The order of the low levels of LiHeH⁴⁺ (line with spacings R and 3R/2, R = 1.25 bohr)

Two electrons move in the continuum around fixed nuclei: H, Li and He lie on a line in that order, with spacings R and 3R/2, where R = 1.25. In atomic units Ĥ = h₁ + h₂ + 1/r₁₂, with h = −∇²/2 − 1/r_H − 3/r_Li − 2/r_He. Energies omit the nuclear repulsion, 3/1.25 + 6/1.875 + 2/3.125 = 6.24. The point group is C∞v, of whose rotations about the z axis only multiples of 45° are used to sort the states. Levels are numbered 1¹Σ⁺, 2¹Σ⁺, … in each sector. How much of their order can be proved?

Bounds are rounded outwards (lower ones down, upper ones up). Gaps come from the printed numbers.

The states of h below −0.82 are counted by the eigenvalues above 1 of its Birman–Schwinger kernel. Expanding that in 1950 Sturmians, with a bound on the rest, shows that eigenvalue number 32 is at most 0.974, so there are only 31: 11×σ + 6×π + 3×δ + φ. Gaussian orbitals |i⟩ approximate those, and 4×σ + 2×π more allow for correlation. Bounds on their residuals prove h ≥ Σ eᵢ|i⟩⟨i| − 0.82(1 − P), where P projects on all 39. These are the main ones used below, with their radius about the centre of charge, their mean inverse distance from each kind of centre (which shows where they sit) and their e:

orbital | √⟨r²⟩ | ⟨1/r_H⟩ | ⟨1/r_Li⟩ | ⟨1/r_He⟩ | e
1σ | 0.715 | 0.81 | 2.99 | 0.54 | −6.375
2σ | 1.52 | 0.37 | 0.64 | 1.94 | −3.967
3σ | 1.76 | 1.39 | 0.94 | 0.46 | −2.961
1π | 1.52 | 0.58 | 0.87 | 0.52 | −2.657
4σ | 1.7 | 0.47 | 0.87 | 0.78 | −2.320
2π | 2.2 | 0.47 | 0.54 | 0.61 | −1.870
5σ | 2.6 | 0.42 | 0.49 | 0.60 | −1.769
1δ | 2.4 | 0.40 | 0.49 | 0.40 | −1.559

Without repulsion a configuration has its bare energy, the sum of its e. A state with an electron outside P is only known to lie above −6.375 − 0.82 = −7.195, a ceiling on every bound from these orbitals. Bazley's projection restores part of the repulsion: by Cauchy–Schwarz, 1/r₁₂ is at least the operator that is (Q r₁₂ Q)⁻¹ on a set Q of configurations and 0 elsewhere, so that replacement lowers every level. Here Q holds all 1521 products, and the true Ĥ in the same space gives upper bounds (48 s). Each gap is relative to the level's distance below the one-electron ion at −6.371.

level | leading configuration (uncertified) | its bare energy | lower | upper | gap
1¹Σ⁺ | (1σ)² 96% | −6.375 − 6.375 = −12.750 | −11.172 | −11.024 | 3.2%
1³Σ⁺ | 1σ 2σ 99% | −6.375 − 3.967 = −10.342 | −9.779 | −9.764 | 0.44%
2¹Σ⁺ | 1σ 2σ 97% | −6.375 − 3.967 = −10.342 | −9.737 | −9.709 | 0.84%
2³Σ⁺ | 1σ 3σ 97% | −6.375 − 2.961 = −9.336 | −8.617 | −8.596 | 0.94%
3¹Σ⁺ | 1σ 3σ 94% | −6.375 − 2.961 = −9.336 | −8.505 | −8.449 | 2.7%
1³Π | 1σ 1π 95% | −6.375 − 2.657 = −9.032 | −8.330 | −8.310 | 1.0%
1¹Π | 1σ 1π 90% | −6.375 − 2.657 = −9.032 | −8.270 | −8.232 | 2.0%
3³Σ⁺ | 1σ 4σ 96% | −6.375 − 2.320 = −8.695 | −8.082 | −8.061 | 1.2%
4¹Σ⁺ | 1σ 4σ 84% | −6.375 − 2.320 = −8.695 | −8.006 | −7.954 | 3.3%
2³Π | 1σ 2π 94% | −6.375 − 1.870 = −8.245 | −7.755 | −7.734 | 1.5%
2¹Π | 1σ 2π 91% | −6.375 − 1.870 = −8.245 | −7.743 | −7.716 | 2.0%
4³Σ⁺ | 1σ 5σ 89% | −6.375 − 1.769 = −8.144 | −7.742 | −7.723 | 1.4%
5¹Σ⁺ | 1σ 5σ 80% | −6.375 − 1.769 = −8.144 | −7.727 | −7.696 | 2.3%
1³Δ | 1σ 1δ 93% | −6.375 − 1.559 = −7.934 | −7.502 | −7.476 | 2.4%
1¹Δ | 1σ 1δ 93% | −6.375 − 1.559 = −7.934 | −7.501 | −7.474 | 2.4%

The same calculation puts every other level at −7.406 or above, so exactly 5·1 + 3·2 + 4·3 + 3·6 = 41 states lie lower, counting each level's spin and spatial degeneracy. The proved order is 1¹Σ⁺ < 1³Σ⁺ < 2¹Σ⁺ < 2³Σ⁺ < 3¹Σ⁺ < 1³Π < 1¹Π < 3³Σ⁺ < 4¹Σ⁺ < {2³Π, 2¹Π, 4³Σ⁺, 5¹Σ⁺} < {1³Δ, 1¹Δ}, with chains of overlapping enclosures in braces. Within braces, 2³Π lies below 5¹Σ⁺.

Separate Temple–Lehmann bounds with correlated Gaussians narrow 1¹Σ⁺ to [−11.0351050, −11.0350760], 1³Σ⁺ to [−9.7652838, −9.7652342], 2¹Σ⁺ to [−9.71191, −9.71172] and 1³Π to [−8.314187, −8.313475].

Where one configuration makes up at least half of both a triplet and a singlet of the same symmetry, the best of these enclosures test Hund's rule. The means are those of the pure configuration in each spin:

configuration | levels | ⟨r₁₂⟩ | ⟨1/r₁₂⟩ | singlet − triplet | lower level
1σ 2σ | 1³Σ⁺, 2¹Σ⁺ | 1.89, 1.84 | 0.587, 0.648 | [0.0533242, 0.0535638] | triplet
1σ 3σ | 2³Σ⁺, 3¹Σ⁺ | 1.54, 1.43 | 0.763, 0.949 | [0.091, 0.168] | triplet
1σ 1π | 1³Π, 1¹Π | 1.55, 1.44 | 0.768, 0.909 | [0.043475, 0.082187] | triplet
1σ 4σ | 3³Σ⁺, 4¹Σ⁺ | 1.81, 1.77 | 0.658, 0.818 | [0.055, 0.128] | triplet
1σ 2π | 2³Π, 2¹Π | 2.22, 2.21 | 0.526, 0.547 | [−0.009, 0.039] | undecided
1σ 5σ | 4³Σ⁺, 5¹Σ⁺ | 2.69, 2.67 | 0.459, 0.491 | [−0.004, 0.046] | undecided
1σ 1δ | 1³Δ, 1¹Δ | 2.39, 2.38 | 0.484, 0.490 | [−0.025, 0.028] | undecided